A wire network of nine cells at flux 1/5 per square

· 1 2 ·
3 4 5 6
7 7 8 9
7 7 7 ·

Equal digits mark the unit squares of one cell, and thin wires follow the cells' outlines. With f = 1/5 flux quanta per square, bound the lowest eigenvalue λ of (−i d/ds − a)², where a is the vector potential along a wire and junctions are Kirchhoff. In a superconductor, λ sets the Little–Parks shift of Tc.

Bounds are rounded outwards (lower ones down, upper ones up). Percentages come from the printed bounds.

From the picture's lower left corner, the junctions are at A(2, 4), B(1, 3), C(2, 3), D(3, 3), E(0, 2), F(1, 2), G(2, 2), H(3, 2), I(4, 2), J(3, 1). A ring of length P whose flux is δ from an integer costs at least (2πδ/P)². Share out each wire's kinetic energy among rings:

cells enclosed | wires | P | flux | level | share | share×level ≥
6 | DH DI HI | 4 | 1/5 | π²/100 | 1/2 | 0.0493
1, 2 | AB AD BC CD | 6 | 2/5 | 4π²/225 | 1/2 | 0.0877
8, 9 | GH GJ HI IJ | 6 | 2/5 | 4π²/225 | 1/2 | 0.0877
1, 3, 4 | AB AC BE CG EF FG | 8 | 3/5 | π²/100 | 1/2 | 0.0493
3, 7, 8 | BE BF EJ FG GH HJ | 12 | 7/5 | π²/225 | 1/2 | 0.0219
4, 5, 7, 8 | BC BF CD DH EF EJ HJ | 12 | 8/5 | π²/225 | 1/2 | 0.0219

No wire's shares may exceed 1 in all, and each wire collects share×level from every ring through it. The phase θ is for later.

wire | cells beside it | ℓ | θ = 2πf∫x dy | share used | cost per probability
AB | 1 | 2 | −2π/5 | 1 | 0.0877 + 0.0493 = 0.1370
AC | 1, 2 | 1 | −4π/5 | 1/2 | 0.0493
AD | 2 | 2 | −6π/5 | 1/2 | 0.0877
BC | 1, 4 | 1 | 0 | 1 | 0.0877 + 0.0219 = 0.1096
BE | 3 | 2 | 0 | 1 | 0.0493 + 0.0219 = 0.0712
BF | 3, 4 | 1 | −2π/5 | 1 | 0.0219 + 0.0219 = 0.0438
CD | 2, 5 | 1 | 0 | 1 | 0.0877 + 0.0219 = 0.1096
CG | 4, 5 | 1 | −4π/5 | 1/2 | 0.0493
DH | 5, 6 | 1 | −6π/5 | 1 | 0.0493 + 0.0219 = 0.0712
DI | 6 | 2 | −8π/5 | 1/2 | 0.0493
EF | 3, 7 | 1 | 0 | 1 | 0.0493 + 0.0219 = 0.0712
EJ | 7 | 6 | 6π/5 | 1 | 0.0219 + 0.0219 = 0.0438
FG | 4, 7 | 1 | 0 | 1 | 0.0493 + 0.0219 = 0.0712
GH | 5, 8 | 1 | 0 | 1 | 0.0877 + 0.0219 = 0.1096
GJ | 7, 8 | 2 | −4π/5 | 1/2 | 0.0877
HI | 6, 9 | 1 | 0 | 1 | 0.0493 + 0.0877 = 0.1370
HJ | 8, 9 | 1 | −6π/5 | 1 | 0.0219 + 0.0219 = 0.0438
IJ | 9 | 2 | −8π/5 | 1/2 | 0.0877

The cheapest wire bounds the whole, so λ ≥ 0.0438, set by BF, EJ and HJ. From above, London's trial state has constant modulus. If its phase winds (0, 0, 0, 0, 1, 0, 1, 0, 0) times around the cells, its loop currents 2πj obey Kirchhoff's equations, with lengths as resistances and winding − flux as the source:

4j₁ − j₂ − j₄ = −1/5
−j₁ + 4j₂ − j₅ = −1/5
4j₃ − j₄ − j₇ = −1/5
−j₁ − j₃ + 4j₄ − j₅ − j₇ = −1/5
−j₂ − j₄ + 4j₅ − j₆ − j₈ = 1 − 1/5
−j₅ + 4j₆ − j₉ = −1/5
−j₃ − j₄ + 10j₇ − 2j₈ = 1 − 1
−j₅ − 2j₇ + 4j₈ − j₉ = −1/5
−j₆ − j₈ + 4j₉ = −1/5

Thus j ≈ (−0.0677, −0.0249, −0.0659, −0.0458, 0.1681, −0.0240, −0.0178, −0.0329, −0.0642), and Σj×(right side) ≈ 0.19956. Times 4π², over the total length 29, this gives λ ≤ 0.2717. The windings (0, 0, 0, 0, 0, 0, 1, 0, 0) give the next-lowest value, 0.3137.

Solving on each wire gives an exact count. The levels below k² number Σ⌊kℓ/π⌋ plus the negative pivots of the Hermitian matrix with diagonal Σ cot kℓ and off-diagonals −Σexp(iθ)/sin kℓ.

Here every kℓ is below π, so only the pivots count.

k | pivots, A to J | count
0.3571 | 4.99, 7.20, 7.62, 5.86, 2.79, 3.04, 5.51, 8.04, 3.41, 0.0060 | 0
0.3572 | 4.99, 7.20, 7.62, 5.86, 2.79, 3.04, 5.51, 8.03, 3.41, −0.00093 | 1

The count gives 0.127520 ≤ λ ≤ 0.127592. The rings reach 34% of that upper bound, and London's exceeds it by 113%.

The three methods at this and other fields:

flux f | rings' bound, best shares | λ | London's bound | windings
1/12 | 0.0444 | 0.0701 to 0.0702 | 0.0732 | (0, 0, 0, 0, 0, 0, 1, 0, 0)
1/6 | 0.0629 | 0.113 to 0.114 | 0.200 | (0, 0, 0, 0, 0, 0, 1, 0, 0)
1/5 | 0.0438 | 0.127520 to 0.127592 | 0.272 | (0, 0, 0, 0, 1, 0, 1, 0, 0)
1/4 | 0.0869 | 0.150 to 0.151 | 0.343 | (0, 0, 0, 0, 1, 0, 2, 0, 0)
1/3 | 0.0420 | 0.154 to 0.155 | 0.435 | (0, 0, 0, 0, 1, 0, 2, 0, 0)
5/12 | 0.0930 | 0.158 to 0.159 | 0.487 | (1, 0, 1, 0, 1, 0, 2, 0, 1)
1/2 | 0.0945 | 0.164 to 0.165 | 0.471 | (0, 1, 0, 1, 0, 1, 2, 1, 0)